15 neutrons in the 0k17/2 shell with a quadrupole force: bounds on the lowest I = 17/2 level

15 neutrons occupy one j = 17/2 orbit, a finite basis of 18 states. In MeV,
H = −n₀ − 0.89 n₂ − 0.65 n₄ − 0.32 n₆ + 0.04 n₈ + 0.35 n₁₀ + 0.5 n₁₂ + 0.37 n₁₄ − 0.21 n₁₆,
where n_J counts the pairs of angular momentum J = 0, 2, …, 16. The pair energies are those of a pure quadrupole–quadrupole attraction, rounded. Bound E, the lowest of the three levels with total spin I = 17/2.

After allowing for any numerical error, bounds are rounded outwards (lower ones down, upper ones up), and the certificate's collected terms down. Gaps and percentages come from the printed numbers.

⟨H⟩ depends only on the mean n_J ≥ 0, so minimizing it under any conditions that every state obeys bounds E from below. There are 15·14/2 = 105 pairs, so E ≥ 105·(−1) = −105. Written as a sum over pairs, I² fixes X = 6 n₂ + 20 n₄ + 42 n₆ + 72 n₈ + 110 n₁₀ + 156 n₁₂ + 210 n₁₄ + 272 n₁₆ at I(I + 1) + 15·13·j(j + 1) = 323/4 + 62985/4 = 15827. These sum rules give −59.04, at n₀ = 749/16 and n₁₆ = 931/16.

The square of the rank-k multipole operator (k = 2, …, 17) can't be negative. Recoupled into pairs, it is G_k = 15 + 2 Σ R_k(J) n_J ≥ 0, with R_k(J) = −18{17/2 17/2 J; 17/2 17/2 k} (a 6j symbol). The three holes form pairs too. In a channel of w = 2J + 1 states, reordering the operators counts h_J = n_J + w(1 − 2·15/18) ≥ 0 of them, so n₀ ≥ 2/3, n₂ ≥ 10/3, n₄ ≥ 6, n₆ ≥ 26/3, n₈ ≥ 34/3, n₁₀ ≥ 14, n₁₂ ≥ 50/3, n₁₄ ≥ 58/3 and n₁₆ ≥ 22. With v particles unpaired (the seniority), the quasi-spin Casimir gives n₀ = (15 − v)(5 − v)/36. The levels divide into 1 with v = 1 and 2 with v = 3, so n₀ ≤ 14/9.

Of these 26 inequalities the minimum violates 16. Each step imposes the violated one that raises the bound most. Only the closest runners-up are named, and bounds come from the unrounded minima.
1. G₃ = 15 − (9044 n₀ + 7091 n₂ + 3241 n₄ − 994 n₆ − 3766 n₈ − 3595 n₁₀ − 329 n₁₂ + 3640 n₁₄ + 1904 n₁₆)/4522 is −825/8 there. Imposing G₃ ≥ 0 gives E ≥ −30.15, at n₄ ≈ 6.28, n₆ ≈ 48.48 and n₁₆ ≈ 50.24. In its place, G₁₇ (which was −79) would give −31.57, G₅ (which was −133) would give −36.68 and n₁₂ ≥ 50/3 would give −41.59.
2. Imposing n₁₄ ≥ 58/3 gives E ≥ −14.13, at n₆ ≈ 44.54, n₈ ≈ 6.45, n₁₄ = 58/3 and n₁₆ ≈ 34.68. In its place, G₄ (which was −66) would give −16.31, n₁₂ ≥ 50/3 would give −18.30 and n₁₀ ≥ 14 would give −24.65.
3. Imposing n₁₂ ≥ 50/3 gives E ≥ −2.78, at n₆ ≈ 39.68, n₈ ≈ 2.37, n₁₂ = 50/3, n₁₄ = 58/3 and n₁₆ ≈ 26.95. In its place, G₄ (which was −53) would give −2.88.
4. Imposing n₁₀ ≥ 14 gives E ≥ 2.43, at n₄ ≈ 9.07, n₆ ≈ 21.94, n₁₀ = 14, n₁₂ = 50/3, n₁₄ = 58/3 and n₁₆ ≈ 23.99. In its place, G₄ (which was −27) would give 1.76.
5. Imposing n₈ ≥ 34/3 gives E ≥ 3.82, at n₄ ≈ 16.99, n₆ ≈ 3.42, n₈ = 34/3, n₁₀ = 14, n₁₂ = 50/3, n₁₄ = 58/3 and n₁₆ ≈ 23.26. In its place, G₄ (which was −6.1) would give 3.33.
6. Imposing n₆ ≥ 26/3 gives E ≥ 4.11, at n₂ ≈ 5.73, n₄ ≈ 6.15, n₆ = 26/3, n₈ = 34/3, n₁₀ = 14, n₁₂ = 50/3, n₁₄ = 58/3 and n₁₆ ≈ 23.12. In its place, G₆ (which was −7.5) would give 4.02.
7. Imposing n₀ ≥ 2/3 gives E ≥ 4.12, at n₀ = 2/3, n₂ ≈ 4.72, n₄ ≈ 6.49, n₆ = 26/3, n₈ = 34/3, n₁₀ = 14, n₁₂ = 50/3, n₁₄ = 58/3 and n₁₆ ≈ 23.12. In its place, G₁₂ (which was −0.63) would give 4.11.
Now all 26 hold. For a certificate, subtract the conditions with rounded multipliers, collect terms, and give all 105 pairs the lowest coefficient:
H ≥ H − 0.25816 G₃ − 0.76858 h₁₄ − 0.74992 h₁₂ − 0.47985 h₁₀ − 0.21493 h₈ − 0.056475 h₆ − 0.010155 h₀ − 0.0014431 (X − 15827)
≥ 55.97541 − 0.49384 n₀ − 0.49384 n₂ − 0.49384 n₄ − 0.49384 n₆ − 0.49384 n₈ − 0.49383 n₁₀ − 0.49383 n₁₂ − 0.49383 n₁₄ − 0.49383 n₁₆
≥ 55.97541 − 105·0.49384 ≥ 4.12.
Leaving out one group at a time, the linear program falls to 1.71 without the hole pairs and to 3.93 without the odd-rank G_k, and can spare seniority or the even-rank G_k.

Trial states in this sector bound E from above. The one of seniority 1, with n_J ≈ 1.56, 3.40, 6.13, 8.85, 11.57, 14.29, 17.01, 19.74, 22.46, gives E ≤ 5.17. The best I = 17/2 vector in 24 determinants (20 ms), with n_J ≈ 1.11, 3.41, 6.70, 9.33, 11.44, 14.01, 16.67, 19.33, 23.00, gives E ≤ 4.54. (A state of greatest G₂ does as well, to two decimals.) The best vector's excess of 0.42 MeV over 4.12 comes from the certificate's terms (multiplier times value in the unrounded state), led by 0.25816·1.32 for G₃ (81%), 0.056475·0.663 for h₆ (9%) and 0.21493·0.112 for h₈ (6%). The other 4% is rounding and smaller terms.

For O of the form a†a†a† (T1) or a†a†a (T2), the three-body terms of O†O + OO† ≥ 0 cancel, which leaves 46 matrix conditions on the n_J, of size ≤ 9. Step 7 violates seven, above all T2 at rank 23/2. With all 46, a minimum (uncertified) has n_J ≈ 1.29, 3.81, 6.60, 8.87, 11.33, 14.00, 16.67, 19.33, 23.10.
conditions | E ≥ | gap | time
sum rules | −59.04 | 4102% | <1 ms
linear program | 4.12 | 27% | 6 ms
+ T1 | 4.12 | 27% | 40 ms
+ T2 | 4.18 | 23% | 0.1 s
Gaps to the upper bound are shares of the 1.55 MeV of binding below 6.09, the mean energy of all states. So 4.18 ≤ E ≤ 4.54 MeV, with the lower bound from the T2 row, whose own certificate isn't printed.

Adding ⟨H⟩ ≤ 4.54 and extremizing each n_J encloses its mean in the true lowest state.
J | linear program | + T1, T2
0 | 0.66 to 1.56 | 0.66 to 1.56
2 | 3.33 to 5.07 | 3.33 to 4.78
4 | 6.00 to 7.96 | 6.00 to 7.88
6 | 8.66 to 9.91 | 8.66 to 9.89
8 | 11.33 to 12.12 | 11.33 to 12.02
10 | 14.00 to 14.56 | 14.00 to 14.44
12 | 16.66 to 17.22 | 16.66 to 17.12
14 | 19.33 to 19.88 | 19.33 to 19.81
16 | 22.70 to 23.13 | 22.73 to 23.11